The magnetization curve of the spin-(½, 5/2) Heisenberg cross-coupled ladder

Each cell n ∈ ℤ has spins aₙ and bₙ of lengths ½ and 5/2 (ħ = 1), and

H = H₀ − h Sᶻ_total, with H₀ = Σₙ [aₙ·aₙ₊₁ + bₙ·bₙ₊₁ + aₙ·bₙ + 1.5 (aₙ·bₙ₊₁ + bₙ·aₙ₊₁)].

Bound M, the ground state's Sᶻ per cell, for h ≥ 0.

Bounds on energies, M and h are rounded outwards (lower ones down, upper ones up). Widths come from the printed bounds.

Let e(h) be the ground-state energy per cell. At h = 9, the translates of

K = a₁·a₂ + b₁·b₂ + 0.5 a₁·b₁ + 0.5 a₂·b₂ + 1.5 a₁·b₂ + 1.5 b₁·a₂ − 4.5 aᶻ₁ − 4.5 aᶻ₂ − 4.5 bᶻ₁ − 4.5 bᶻ₂

add up to H. The lowest sectors of K begin at −18.193 for total Sᶻ = 2 (16 states), −19.398 for 3 (12), −(35 + √15)/2 ≈ −19.4365 for 4 (8) and −18.118 for 5 (4). So e(9) ≥ −19.437.

Below, L ≤ e comes in the same way from clusters of up to six spins, with the best added operator that cancels between translates. These are separate certificates, which are not printed, and L(9) = −18.924 improves on the bound from K. A matrix-product state with ⟨H₀⟩ ≤ ε and magnetization m (both rounded safely) gives e ≤ U = ε − hm, rounded up. Reversing all spins shows that M ≥ 0 for h > 0. A ground state at h is a trial state at h′, so (h′ − h)M ≤ U(h) − L(h′), and the best h′ on each side gives the last column. A cluster certificate proves M = 3 for h > 14.237.

h | ε | m | U | L | proved M
0 | −10.2986 | 0 | −10.2986 | −10.728 | within ±0.37
1.5 | −10.0821 | 0.2743 | −10.4935 | −10.853 | 0 to 0.66
3 | −9.3662 | 0.5916 | −11.141 | −11.474 | 0.19 to 1.00
4.5 | −8.1378 | 0.919 | −12.2733 | −12.627 | 0.53 to 1.33
6 | −6.4112 | 1.2479 | −13.8986 | −14.263 | 0.84 to 1.65
7.5 | −4.222 | 1.5724 | −16.015 | −16.366 | 1.16 to 1.94
9 | −1.6371 | 1.8859 | −18.6102 | −18.924 | 1.49 to 2.22
10.5 | 1.2708 | 2.1843 | −21.6643 | −21.927 | 1.82 to 2.49
12 | 4.5527 | 2.476 | −25.1593 | −25.388 | 2.15 to 2.73
13.5 | 8.4208 | 2.7791 | −29.097 | −29.246 | 2.47 to 2.94
15 | 11.5 | 3 | −33.5 | −33.5 | 3

The trial magnetization rises at every step of this grid until it saturates.

At h = 7.5, the rows 6 and 9 give (−14.263 + 16.015)/1.5 ≤ M ≤ (−16.015 + 18.924)/1.5. That interval depends on the cluster (a run of sites in the order a₁, b₁, a₂, …) as follows.

best of up to three clusters of each length, by the sum of both L | L(6) | L(9) | M(7.5) | width, as a part of saturation | time
a₁…b₂ | −15.193 | −19.437 | 0.54 to 2.29 | 58% | 0.2 s
b₁…b₃ | −14.357 | −19.033 | 1.10 to 2.02 | 31% | 2 s
first table (up to 6 spins) | −14.263 | −18.924 | 1.16 to 1.94 | 26% | 14 s

The rounded table can't prove an exactly flat plateau, but it limits how wide one can be. A state of magnetization M has ⟨H₀⟩ ≥ L + hM for every row of the first table. To be a ground state it must lie at or below every trial energy, which is possible only between the fields listed here for chosen values of M.

M | ⟨H₀⟩ ≥ | lowest h | highest h
0 | −10.728 | 0 | (−9.3662 + 10.728)/0.5916 ≤ 2.31
1 | −8.127 | (−8.127 + 9.3662)/(1 − 0.5916) ≥ 3.03 | (−4.222 + 8.127)/(1.5724 − 1) ≤ 6.83
2 | −0.924 | (−0.924 + 4.222)/(2 − 1.5724) ≥ 7.71 | (4.5527 + 0.924)/(2.476 − 2) ≤ 11.51